The dipole moment μ_z of 1,2,3-triazine from density matrices under an energy cap

1,2,3-Triazine, C₃H₃N₃, is the planar ring N–N–N–CH–CH–CH, numbered 1 to 6 in that order. The ring atoms lie on a circle in the yz plane, with z pointing from its centre to N2 and numbers increasing from +z towards +y, and outside bonds are radial. Its bonds, and their symmetric copies, are N1–N2 = 1.32, N3–C4 = 1.33, C4–C5 = 1.39 and C–H = 1.09 Å. Ĥ is the Coulomb Hamiltonian of 6 π electrons (36 more are frozen) in 6 orbitals: π₁² π₂² π₃² of Hartree–Fock (RHF) in cc-pVDZ, and the 3 virtual π combinations closest to the STO-3G space. Its rounded integrals define a finite-basis problem, not the continuum one. Energies are in mEh, with totals counted from E(RHF) = −278.631 Eh. The Fock levels are π₁ −613 (27% on N2), π₂ −435 (30% each on N1 and N3), π₃ −414 (41% on C5), π₄ 152 (38% on N2), π₅ 172 (30% each on C4 and C6) and π₆ 396 (22% on C5). Percentages are uncertified weights of orbitals on atoms and, below, of vectors in excitations i → a of the RHF determinant (only the largest are listed).

ψ is the lowest of 95 ¹A₁ states (in C₂v), and A is the dipole moment μ_z, Σqz over all charges q, about the centre of nuclear charge (in D). Operators are projected on these states. Enclose ⟨A⟩ in ψ by semidefinite programs over the 204 elements of the one- and two-electron density matrices, given the electron number N, the spin S and an upper bound U on the energy. Bounds are rounded outwards. Widths are taken from the printed bounds; other table entries, intermediate steps and diagnostics use unrounded values.

The one-electron matrix of A has the rounded eigenvalues −6.54, −3.49, −3.44, 2.87, 2.95, 6.37, and the frozen electrons add −2.23. Filling the unrounded ones from either end with 3 pairs gives A₋ = −29.2 ≤ A ≤ A₊ = 22.2. Shell by shell, RHF gives −2.234 (frozen electrons) − 2×2.129 (π₁) − 2×0.975 (π₂) + 2×1.666 (π₃) ≈ −5.11. Every state has ⟨O†O⟩ ≥ 0 for O ~ aa (D), a†a† (Q) and a†a (G), and ⟨O†O + OO†⟩ ≥ 0 for aaa (T1) and a†aa (T2). For O ~ a†a that keep its spin and spatial symmetry, the eigenstate ψ also obeys 7 Brillouin equations ⟨[Ĥ, O]⟩ = 0 (B) and, being the lowest, stability, ⟨[O†, [Ĥ, O]]⟩ ≥ 0 (St). So ⟨A⟩ lies between the extremes of A over all density matrices that pass these tests and have ⟨Ĥ⟩ ≤ U; no gap is needed. With U = −82.89, from full CI, verified dual solutions give these intervals, whose widths are in units of 0.195, the distance from RHF's −5.111 to the uncertified true −4.916:
conditions | largest block | seconds | energy ≥ | ⟨A⟩ | width
D and occupations ≤ 2 | 13 | 0.064 | −1146 | [−24.3, 12.1] | 190
DQ | 13 | 0.072 | −399 | [−10.2, 0.9] | 57
DQG | 20 | 0.14 | −97 | [−6.8, −3.1] | 19
DQG + B | 20 | 0.13 | −97 | [−5.7, −4.2] | 7.7
DQG + T1 + T2 | 112 | 1.6 | −83.41 | [−5.27, −4.57] | 3.6
DQG + T1 + T2 + B | 112 | 1.4 | −83.41 | [−5.04, −4.80] | 1.2

B removes 59% of the DQG width. It cannot raise the energy bound, since the relaxed set is closed under orbital rotations. T1 and T2 take the distance from that bound to U from 14.11 to 0.52, for which a square-root law predicts a width of 3.7×√(0.52/14.11) ≈ 0.71; it is 0.7. Keeping occupations between 0 and 2, DQG + B gives [−6.0, −4.0] without D, [−6.0, −4.1] without Q and [−8.7, 0.2] without G.

On states of this N and S, with the squares O†O sorted by O's spin, the DQG certificates read, with rounded multipliers, A + 6.8 ⪰ 0.0669(U − Ĥ) + squares, whose mean in ψ includes 45% from singlet G, 29% from triplet G and 12% from singlet Q; and −3.1 − A ⪰ 0.0644(U − Ĥ) + squares, whose mean in ψ includes 43% from singlet G, 29% from triplet G and 16% from singlet D. DQG's extreme one-electron density matrices (uncertified) differ most in:
element | of A | at the minimum | in ψ | at the maximum
π₃–π₄ | 3.25 | −0.153 | −0.007 | 0.127
π₂–π₅ | 3.08 | −0.096 | 0.027 | 0.147
π₂ | −0.97 | 1.906 | 1.911 | 1.883
π₅ | 0.4 | 0.095 | 0.089 | 0.116
The minimum has |⟨[Ĥ, O]⟩| = 180 for the rotation of π₃ into π₄, and a violated doublet T2 condition, led by a†(π₄) a(π₆) a(π₂). The maximum has |⟨[Ĥ, O]⟩| = 180 for the rotation of π₂ into π₅, and a violated doublet T2 condition, led by a†(π₂) a(π₁) a(π₄).

Looser caps give these intervals, beside the extremes over genuine states under the same cap:
cap U | all ¹A₁ states (uncertified) | DQG | DQG + B | DQG + B + St
none | – | [−29.2, 22.2] | [−25.8, 20.9] | [−15.6, 7.3]
0 (RHF) | [−9.6, −0.6] | [−9.9, −0.2] | [−7.3, −2.7] | [−7.3, −2.7]
−77.2 (CISD) | [−6.1, −3.8] | [−7.1, −2.8] | [−5.8, −4.0] | [−5.8, −4.0]
−82.89 (full CI) | [−4.966, −4.867] | [−6.8, −3.1] | [−5.7, −4.2] | [−5.7, −4.2]

Under the RHF and CISD caps, DQG + B gives a narrower interval than perfect knowledge of which density matrices belong to states would. With no cap, B and St leave 45% of DQG's interval, and B alone 91%. The RHF value, −5.111, is first excluded by DQG + T1 + T2 + B, and that proves that correlation in this space raises ⟨A⟩ by 0.07 to 0.32 D. ⟨A⟩ is negative, as DQG is the first to prove.